Sharing out the kinetic energy in HeH₁₂¹³⁺ as a centred hexagonal prism

Nucleus 1 (charge 2) is at (0,0,0); nuclei 2–7 (charge 1) are at height z = 0.48, 0.8 from the z axis, at azimuths 0°, 60°, …, 300°; nuclei 8–13 (charge 1) are at height z = −0.48, 0.8 from the z axis, at azimuths 0°, 60°, …, 300°. They are held fixed. An electron in ℝ³, at distances r₁, …, r₁₃ from them, has H = −½Δ − 2/r₁ − 1/r₂ − … − 1/r₁₃ in atomic units. How well do fragments of fewer than 13 nuclei bound its ground energy E from below?

Bounds are rounded outwards (lower ones down, upper ones up). Gaps, and the percentages of them closed, come from the printed bounds.

The point group D₆h makes the sites within {2–13} equivalent. The distances are
site | to 1 | to 2–13
1 | – | 0.933 (×12)
2 | 0.933 | 0.8 (×2), 0.96, 1.25 (×2), 1.39 (×2), 1.6, 1.69 (×2), 1.87

If H is an average of Hamiltonians with charges on fewer sites, E is at least the average of their ground energies, since H's ground state is a trial state for each of these fragments. If each fragment's weight is shared among its images under D₆h, it's enough to match the total charges 2 on {1} and 12 on {2–13}. Single atoms do best with charge 14 each and the weights 1/7 and 6/7, which gives E ≥ −98. For more sites, a search with linear programs picks weights, and charges in steps of 1. Beyond pairs it skips some sets of sites, favouring the most spread out. Pairs are certified in spheroidal coordinates, larger fragments by Birman–Schwinger.

With nearest-neighbour pairs:
−½Δ − 7/r₁ − 7/r₂ (sites 0.933 apart) ≥ −32.40, weight 2/7
−½Δ − 7/r₂ − 7/r₃ (sites 0.8 apart) ≥ −34.04, weight 5/7
The charges add up: (2/7)(7) = 2 on {1}; (2/7)(7) + (5/7)(14) = 12 on {2–13}. So E ≥ −(2/7)(32.40) − (5/7)(34.04) ≥ −33.58.

With all pairs:
−½Δ − 7/r₁ − 7/r₂ (sites 0.933 apart) ≥ −32.40, weight 2/7
−½Δ − 7/r₂ − 7/r₁₁ (sites 1.87 apart) ≥ −28.26, weight 5/7
The charges add up: (2/7)(7) = 2 on {1}; (2/7)(7) + (5/7)(14) = 12 on {2–13}. So E ≥ −(2/7)(32.40) − (5/7)(28.26) ≥ −29.45.

With triples:
−½Δ − 5/r₁ − 5/r₂ − 5/r₁₁ (sites 0.933, 0.933, 1.87 apart) ≥ −23.47, weight 2/5
−½Δ − 4/r₂ − 4/r₄ − 4/r₁₂ (sites 1.39, 1.69, 1.69 apart) ≥ −13.66, weight 1/3
−½Δ − 5/r₂ − 5/r₄ − 5/r₁₂ ≥ −19.39, weight 4/15
The charges add up: (2/5)(5) = 2 on {1}; (2/5)(10) + (1/3)(12) + (4/15)(15) = 12 on {2–13}. So E ≥ −(2/5)(23.47) − (1/3)(13.66) − (4/15)(19.39) ≥ −19.12.

With quadruples:
−½Δ − 3/r₁ − 4/r₂ − 4/r₄ − 4/r₁₂ (sites 0.933, 0.933, 0.933, 1.39, 1.69, 1.69 apart) ≥ −18.19, weight 2/3
−½Δ − 3/r₂ − 3/r₅ − 3/r₉ − 3/r₁₂ (sites 1.6, 1.25, 1.69, 1.69, 1.25, 1.6 apart) ≥ −11.62, weight 1/3
The charges add up: (2/3)(3) = 2 on {1}; (2/3)(12) + (1/3)(12) = 12 on {2–13}. So E ≥ −(2/3)(18.19) − (1/3)(11.62) ≥ −16.00.

All 13 nuclei together, with 18 Sturmian shells each, give −14.5138 ≤ E ≤ −14.5096 in 5.3 s. Gaps are measured from −14.5096.
fragments | site sets tried | lower | gap/(−E) | previous gap closed | added time
atoms | 2 | −98 | 575% | – | –
nearest-neighbour pairs | 2 | −33.58 | 131% | 77% | 0.1 s
all pairs | 8 | −29.45 | 103% | 22% | 0.4 s
triples | 7 | −19.12 | 32% | 69% | 10 s
quadruples | 7 | −16.00 | 10% | 68% | 18 s

By weight, the chosen pairs are 1.60 apart, against 1.27 over all 78 pairs. Searching again without one pair and its equivalents takes −29.45 to −35.23 for {1,2} and −29.74 for {2,11}. The pair bound lets each fragment choose its own state, with these uncertified moments:
state | ⟨−½Δ⟩ | ⟨1/r⟩ at 1 | ⟨1/r⟩ at 2–13
{1,2}, charges 7, 7 | 22.9 | 3.95 | 3.95
{2,11}, charges 7, 7 | 24.5 | – | 3.77
all 13 | 3.0 | 2.41 | 1.06
On average they pay 24.0 of kinetic energy for 53.5 of attraction, where the real state pays 3.0 for 17.5.

The nuclei repel by at least 79.32, so the −33.58 from nearest-neighbour pairs, unlike the atoms' bound, puts this geometry above −2, the energy of He⁺ and 12 distant bare nuclei.